Bounds on the magnetization curve of the mixed-spin (1/2, 1) Heisenberg antiferromagnet on the two-sublattice hyperoctagon lattice

Spins 1/2 (A sites) and 1 (B sites) sit on the infinite hyperoctagon lattice (the cubic three-coordinated net (10,3)-a). Its 3D cell has eight sites (A1 to A4, B1 to B4), and B3(0,0,−1) is B3 shifted by (0,0,−1) cells. Each cell's twelve bonds are equivalent, with J = 1: A1–B1, A1–B2, A1–B3, A2–B1, A2–B3(0,0,−1), A2–B4, A3–B2(1,0,0), A3–B3, A3–B4(0,−1,1), A4–B1, A4–B2(0,1,0), A4–B4(−1,0,0).
H = Σ J Sᵢ·Sⱼ − h Σ Sᶻᵢ counts each bond once, with ħ = 1. Bound the ground-state energy per site e at every h ≥ 0, and the field h* at which all spins become polarized.

Decimal bounds and ranges are rounded outwards (lower ends down, upper ends up). Gaps come from the rounded bounds.

Let c be the mean of ⟨S·S⟩ over the bonds, and m that of ⟨Sᶻ⟩, which by site letter is m = (1/2)m(A) + (1/2)m(B). Then e = (3/2)c − hm. A piece with total spin T has Tᶻ ≤ T, so any rising line under its levels, plotted against T, is an operator inequality in Tᶻ. Averaged over the piece's symmetry copies, it holds for these means in any state. S₁, S₂, … are a piece's spins as listed, and a sum of spins shares its letter with its quantum number.

The bond A1–B1 has levels −1, 1/2 at T = 1/2, 3/2, so c ≥ max[−1, (3/2)m(A) + (3/2)m(B) − 7/4].
(a) On the three-arm star {A1, B1, B2, B3}, K = S₂+S₃+S₄ and T = S₁+K give S₁·K = (1/2)T(T+1) − (1/2)K(K+1) − 3/8. Its lowest level for each T is −1, −3/2, −2, 3/2 at T = 1/2, 3/2, 5/2, 7/2, and Tᶻ averages to m(A) + 3m(B). So
  3c ≥ max[−2, (7/2)m(A) + (21/2)m(B) − 43/4].

Minimizing e under these, with c ≤ 1/2, |m(A)| ≤ 1/2 and |m(B)| ≤ 1, gives a broken line:
h | optimal c | optimal m(A), m(B) | e ≥
0 to 9/2 | −2/3 | −1/6, 8/9 | −1 − (13/36)h
above 9/2 | 1/2 | 1/2, 1 | 3/4 − (3/4)h
As e is concave in h, and its slope is at least −3/4, only the corners need proof, each by a positive combination of the inequalities:
  h = 0: e = (3/2)c ≥ −1
  h = 9/2: e = (3/4)(2c − 3m(A) − 3m(B)) ≥ −21/8

Trial states give upper bounds. In the cone state the spins have azimuth 0° at A1, 0° at A2, 0° at A3, 0° at A4, 180° at B1, 180° at B2, 180° at B3, 180° at B4 in every cell, and one polar angle θ. So e ≤ −(3/4) sin²θ + (3/4) cos²θ − (3/4)h cos θ, which is least at cos θ = (1/4)h, up to 1.
State 1 has A1, A2, A3 and A4 down and the rest up: c = −1/2 and m = 1/4, so e ≤ −3/4 − (1/4)h.
State 2 has all spins up: c = 1/2 and m = 3/4, so e ≤ 3/4 − (3/4)h.

The pieces are added one at a time below. Gaps are relative to 0.750, the size of the trial energy at h = 0. The last column is what the inequalities allow once e is at most the trial energy, before that is rounded.
h | e ≥ from bonds | with (a) | e ≤ | gap | m over its saturated value
0 | −1.500 | −1.000 | −0.750 (state 1) | 33% | ≤ 0.56
1 | −1.750 | −1.362 | −1.000 (state 1) | 48% | ≤ 0.62
2 | −2.000 | −1.723 | −1.250 (state 1) | 63% | 0.16 to 0.74
3 | −2.250 | −2.084 | −1.593 (cone) | 65% | 0.26 to 0.92
4 | −2.500 | −2.445 | −2.250 (state 2) | 26% | 0.41 to 1.00

Above h = 9/2 the lower bound equals the polarized state's energy, so h* ≤ 9/2 = 4.5. The cone is lower than that state up to h = 4. Small tilts εu, with u = 2, 2, 2, 2, −1, −1, −1, −1 on A1, A2, A3, A4, B1, B2, B3, B4, do better. As Σ(uᵢ − uⱼ)² is 108, they change a cell's energy by ε²/2 times hΣSᵢuᵢ² − ΣJSᵢSⱼ(uᵢ − uⱼ)² = 12h − 54, which is negative for h < 9/2. So h* = 9/2 exactly.